Hydrogen in a spherical cavity with a screening cloud and a Robin wall: local-energy bounds

In atomic units, H = −½∇² − 1/r + 0.5 − (1/54)r² acts in the 3D continuum region r < 3, with ∂ψ/∂r = −0.25ψ at r = 3. The terms after the first two are the potential of a uniform cloud of charge −1 that fills the ball. Bound E, the second level with ℓ = 1, from both sides. Levels are counted within that sector.

Bounds are rounded outwards (lower ones down, upper ones up). Gaps come from the printed numbers.

Put r = 3x and write the radial function as r f(x). On 0 < x < 1,
  Hf = [−x f″ − 4f′ − (6 − 9x + 3x³)f]/(18x).
The boundary condition is f′(1) = −(7/4)f(1). Any such f with one simple node and a bounded local energy e = Hf/f is the second eigenfunction of H − e, with eigenvalue 0, so E lies between the extremes of e. The node is put at x = 5/7. For e to stay finite, f needs f′(0) = −(3/2)f(0) (the cusp) and f″(5/7) = −(28/5)f′(5/7).

The simplest choice is f = 9950 − 14925x − 15907x² + 33845x³ − 13475x⁴ = (5 − 7x)(1990 − 199x − 3460x² + 1925x³). Then e = (67634 − 34931x − 48660x² + 17922x³ + 10380x⁴ − 5775x⁵)/(35820 − 3582x − 62280x² + 34650x³), which is least at x = 1 and greatest at x = 0, so 365/256 ≤ E ≤ 1.889.

Degree 6 allows:
  f = (5 − 7x)(370 − 37x − 605x² + 146x³ + 313x⁴ − 139x⁵) = 1850 − 2775x − 2766x² + 4965x³ + 543x⁴ − 2886x⁵ + 973x⁶,
  f′ = −2775 − 5532x + 14895x² + 2172x³ − 14430x⁴ + 5838x⁵,
  f″ = −5532 + 29790x + 6516x² − 57720x³ + 29190x⁴,
  18x·Hf = 60960x − 97749x² − 75438x³ + 165192x⁴ − 22041x⁵ − 46707x⁶ + 7128x⁷ + 8658x⁸ − 2919x⁹,
  e = (4064 − 827x − 6187x² + 2351x³ + 1822x⁴ − 563x⁵ − 313x⁶ + 139x⁷)/(2220 − 222x − 3630x² + 876x³ + 1878x⁴ − 834x⁵).
Expand both polynomials in x^j(1 − x)^(7 − j):
j | numerator | denominator | ratio
0 | 4064 | 2220 | 1.831
1 | 27621 | 15318 | 1.803
2 | 74195 | 41658 | 1.781
3 | 101251 | 57096 | 1.773
4 | 75056 | 42342 | 1.773
5 | 30078 | 17046 | 1.765
6 | 5982 | 3528 | 1.696
7 | 486 | 288 | 1.688
The denominators are positive, so f has no other zero and e is a weighted mean of the ratios. Rows 7 and 0, rounded outwards, prove 1.687 ≤ E ≤ 1.831.

The next level in the sector is Δ ≈ 2.62 higher. Polynomials that share a numerical solution's node, near x = 0.7187, are fitted to flatten e about its energy. Checked exactly, they give:
degree | lower | upper | gap/Δ | seconds
6 | 1.7584 | 1.7653 | 0.0026 | 0.01
8 | 1.760384 | 1.760421 | 1.4e-5 | 0.02
10 | 1.7604016 | 1.7604040 | 9.2e-7 | 0.03

At E ≈ 1.7604 the eigenfunction's series begins 1 − 1.5x − 1.37x² + 2.35x³ + 0.499x⁴ − 1.29x⁵, and f/1850 begins 1 − 1.5x − 1.50x² + 2.68x³ + 0.294x⁴ − 1.56x⁵. The printed f of degree 6 has ⟨r⟩ ≈ 1.684, against 1.675 for the eigenfunction (both uncertified). Its bounds are 0.055 Δ apart, while its mean energy is only 1.0e-4 Δ below E (from unrounded values). With the node held at 5/7, the fit of degree 10 gives only 1.691 ≤ E ≤ 1.788, a gap of 0.037 Δ.

Local-energy bounds on the lowest level at four values of ℓ:
ℓ | lower | upper
0 | −0.1211 | −0.1210
1 | 0.3114 | 0.3115
2 | 0.7447 | 0.7448
3 | 1.2910 | 1.2911
So E lies above the lowest levels of ℓ = 0, 1, 2 and 3.